Five neutrons in the 0g9/2 shell with a Gaussian force: bounds on the lowest I = 11/2 level

Five neutrons occupy one j = 9/2 orbit, a finite basis of 10 states, as in the simplest model of ⁷³Ni on a ⁶⁸Ni core. In MeV,
H = −2 n₀ − 0.64 n₂ − 0.18 n₄ + 0.02 n₆ + 0.17 n₈,
where n_J counts the pairs of angular momentum J = 0, 2, …, 8. The pair energies come, scaled and rounded, from an attraction ∝ exp(−r²/μ²) in even partial waves, and a repulsion half as strong in odd ones, with μ = 1 in units of the oscillator length. Bound E, the lowest of the two levels with total spin I = 11/2.

Bounds are rounded outwards (lower ones down, upper ones up), and the certificate's collected terms down. Gaps and percentages come from the printed numbers.

⟨H⟩ depends only on the mean n_J ≥ 0, so minimizing it under any conditions that every state obeys bounds E from below. There are 5·4/2 = 10 pairs, so E ≥ 10·(−2) = −20. Written as a sum over pairs, I² fixes X = 6 n₂ + 20 n₄ + 42 n₆ + 72 n₈ at I(I + 1) + 5·3·j(j + 1) = 143/4 + 1485/4 = 407. These sum rules give −7.74, at n₀ = 313/72 and n₈ = 407/72.

The square of the rank-k multipole operator (k = 2, …, 9) can't be negative. Recoupled into pairs, it is G_k = 5 + 2 Σ R_k(J) n_J ≥ 0, with R_k(J) = −10{9/2 9/2 J; 9/2 9/2 k} (a 6j symbol). With v particles unpaired (the seniority), the quasi-spin Casimir gives n₀ = (5 − v)(7 − v)/20. The levels divide into 1 with v = 3 and 1 with v = 5, so n₀ ≤ 2/5.

Of these 9 inequalities the minimum violates five. Each step imposes the violated one that raises the bound most. Only the closest runners-up are named, and bounds come from the unrounded minima.
1. Imposing n₀ ≤ 2/5 gives E ≥ −2.66, at n₀ = 2/5, n₂ ≈ 4.31 and n₈ ≈ 5.29. In its place, G₃ (which was −9.2) would give −3.82, G₉ (which was −3.7) would give −4.31 and G₅ (which was −6.4) would give −4.67.
2. G₃ = 5 − (858 n₀ + 299 n₂ − 347 n₄ − 160 n₆ + 420 n₈)/429 is −3.98 there. Imposing G₃ ≥ 0 gives E ≥ −1.95, at n₀ = 2/5, n₂ ≈ 2.83, n₆ = 293/90 and n₈ ≈ 3.52. In its place, G₉ (which was −0.50) would give −2.43.
3. G₆ = 5 + (858 n₀ − 416 n₂ + 328 n₄ − 365 n₆ − 75 n₈)/429 is −0.33 there. Imposing G₆ ≥ 0 gives E ≥ −1.95, at n₀ = 2/5, n₂ ≈ 2.792, n₄ ≈ 0.1654, n₆ ≈ 3.044 and n₈ ≈ 3.599.
Now all 9 hold. For a certificate, subtract the conditions with rounded multipliers, collect terms, and give all 10 pairs the lowest coefficient:
H ≥ H − 1.062 (2/5 − n₀) − 0.1795 G₃ − 0.004597 G₆ − 0.01298 (X − 407)
≥ 3.9375 − 0.5882 n₀ − 0.5884 n₂ − 0.5884 n₄ − 0.5882 n₆ − 0.5881 n₈
≥ 3.9375 − 10·0.5884 ≥ −1.95.
Leaving out one group at a time, the linear program falls to −3.15 without seniority, to −2.66 without the odd-rank G_k and by just 0.001 (before rounding) without the even-rank G_k.

Trial states in this sector bound E from above. One of greatest G₂, with n_J ≈ 0, 2.11, 1.98, 2.38, 3.54, gives E ≤ −1.05. The best I = 11/2 vector in 11 determinants (10 ms), with n_J ≈ 0.40, 1.52, 1.33, 3.84, 2.92, gives E ≤ −1.43. (The state of seniority 3 does as well, to two decimals.) The best vector's excess of 0.52 MeV over −1.95 comes from the certificate's terms (multiplier times value in the unrounded state), led by 0.1795·2.79 for G₃ (96%). The other 4% is rounding and smaller terms.

For O of the form a†a†a† (T1) or a†a†a (T2), the three-body terms of O†O + OO† ≥ 0 cancel, which leaves 22 matrix conditions on the n_J, of size ≤ 5. Step 3 violates eleven, above all T2 at rank 15/2. That one implies 85 n₀ − 128 n₂ + 210 n₄ − 28 n₆ + 17 n₈ ≥ 0, where step 3 has −313, and this cut alone gives −1.94. With all 22, a minimum (uncertified) has n_J ≈ 0.40, 2.17, 1.56, 2.00, 3.87.
conditions | E ≥ | gap | time
sum rules | −7.74 | 291% | <1 ms
linear program | −1.95 | 24% | <1 ms
+ T1 | −1.80 | 17% | 20 ms
+ T2 | −1.77 | 16% | 40 ms
Gaps to the upper bound are shares of the 2.17 MeV spread of the pair energies. So −1.77 ≤ E ≤ −1.43 MeV, with the lower bound from the T2 row, whose own certificate isn't printed.

Nearby spins have these numbers of levels, two lower bounds and upper bound.
I | levels | linear program | + T1, T2 | E ≤
3/2 | 1 | −2.36 | −2.09 | −1.44
5/2 | 2 | −2.30 | −2.09 | −1.64
7/2 | 2 | −2.21 | −2.01 | −1.96
9/2 | 3 | −2.93 | −2.85 | −2.73
11/2 | 2 | −1.95 | −1.77 | −1.43
13/2 | 2 | −1.78 | −1.60 | −1.45
15/2 | 2 | −1.59 | −1.41 | −0.95
17/2 | 2 | −1.36 | −1.18 | −0.93
The ground state lies at or below −2.73. Run on all 12 possible spins, listed or not, the linear program proves that it has I = 9/2, the least bound among the rest being −2.36 at I = 3/2.